Chiral two-photon Rabi model: lowest level of a sector

A doublet (σz = ±1, σ₊ = σ₋† = |↑⟩⟨↓|) couples to untruncated oscillators a and b. In units of a's quantum,
H = a†a + b†b + 0.1σz + 0.4(a²σ₊ + a†²σ₋) + 0.4(b†²σ₊ + b²σ₋).
Enclose the lowest energy E among the states that H connects to |1,0,↓⟩ (one quantum in a, none in b).

Bounds are rounded outwards (lower ones down, upper ones up). Gaps, misses and percentage errors come from the printed numbers.

a²σ₊ annihilates |1,0,↓⟩, and b†²σ₊ and a†²σ₋ alternately generate |1,0,↓⟩, |1,2,↑⟩, |3,2,↓⟩, |3,4,↑⟩, |5,4,↓⟩, …. In this chain d(n) = ⟨n|H|n⟩ and β(n) = ⟨n−1|H|n⟩², counting sites from 0.
|2j+1,2j,↓⟩: d(2j) = (2j+1) + 2j − 0.1 = 4j + 0.9, β(2j) = 0.16(2j+1)(2j).
|2j+1,2j+2,↑⟩: d(2j+1) = (2j+1) + (2j+2) + 0.1 = 4j + 3.1, β(2j+1) = 0.16(2j+2)(2j+1).
Thus d = 0.9, 3.1, 4.9, 7.1, 8.9, 11.1, 12.9, 15.1, … and β = 0, 0.32, 0.96, 1.92, 3.2, 4.8, 6.72, 8.96, ….

For any weight q > 0, a link can lower the energy by at most qψ(n)² + (β/q)ψ(n−1)², by a completed square. So H ≥ diag R, with R(n) = d(n) − q(n) − β(n+1)/q(n+1) and q(0) = 0. The weights q(2j) = 2j+1 and q(2j+1) = 2j+2 give, for n ≥ 1,
R(2j) = 4j + 0.9 − (2j+1) − 0.16(2j+1) = 1.68j − 0.26,
R(2j+1) = 4j + 3.1 − (2j+2) − 0.16(2j+2) = 1.68j + 0.78.
So R = 0.74, 0.78, 1.42, 2.46, 3.1, … and E ≥ R(0) = 0.74.

Now keep sites 0 to 3 exact. For the tail, q(2j) = 1.25(2j+1) and q(2j+1) = 1.25(2j+2) give, for n ≥ 1,
R(2j) = 4j + 0.9 − 1.25(2j+1) − 0.128(2j+1) = 1.244j − 0.478,
R(2j+1) = 4j + 3.1 − 1.25(2j+2) − 0.128(2j+2) = 1.244j + 0.344.
Beyond site 3, R(n) ≥ R(4) = 2.01 ≥ x = 0.7476, so there the pivots of H − x, eliminated inwards by p(n) = d(n) − x − β(n+1)/p(n+1), are at least q(n). From q(4) = 6.25, rounding down:
p(3): 6.3524 − 3.2/6.25 → 5.8404
p(2): 4.1524 − 1.92/5.8404 → 3.8236
p(1): 2.3524 − 0.96/3.8236 → 2.1013
p(0): 0.1524 − 0.32/2.1013 → 0.0001
All are positive, so E ≥ 0.7476. The state ψ = (200, −54, 14, −3) has Σψ² = 43121 and Σdψ² = 36000 + 9039.6 + 960.4 + 63.9 = 46063.9, and the links subtract 2(10800√0.32 + 756√0.96 + 42√1.92) ≥ 13816.6, so ⟨H⟩ ≤ (46063.9 − 13816.6)/43121 ≤ 0.7479.

The coupling lowers the level by S = d(0) − E ≈ 0.152. Each row is a separate certificate, whose pivots keep more digits than the worked ones.
last site kept | lower (pivots) | upper (chain cut there) | gap/S | time
1 | 0.747 | 0.764 | 0.11 | 3 ms
2 | 0.7474 | 0.7491 | 0.011 | 3 ms
3 | 0.74770 | 0.74783 | 8.6e-4 | 4 ms
4 | 0.7477283 | 0.7477364 | 5.3e-5 | 5 ms
5 | 0.74773019 | 0.74773068 | 3.2e-6 | 4 ms
6 | 0.747730307 | 0.747730337 | 2.0e-7 | 3 ms

The bound 0.74 misses by 5.1% of S, of which 79% is ⟨R⟩ − R(0) and 21% the dropped squares. Uncertified, ⟨a†a⟩ ≈ 1.01, ⟨b†b⟩ ≈ 0.144 and ⟨σz⟩ ≈ −0.865.

Second-order perturbation theory about site 0 gives 0.9 − 0.32/2.2 ≈ 0.75455, which is too high by 4.5% of S. Fourth order adds (0.32/2.2²)(0.32/2.2 − 0.96/4) ≈ −0.00625, and the sum, 0.74830, is too high by 0.37% of S.

With the couplings scaled by λ, new round weights, and the miss and S taken from each row's upper bound:
λ | bound from the least R | E | its miss/S
0.25 | 0.890000 | [0.890884, 0.890885] | 9.7%
0.5 | 0.86000 | [0.86323, 0.86324] | 8.8%
1.5 | 0.5000 | [0.5335, 0.5336] | 9.2%
2 | −0.100 | [0.161, 0.162] | 36%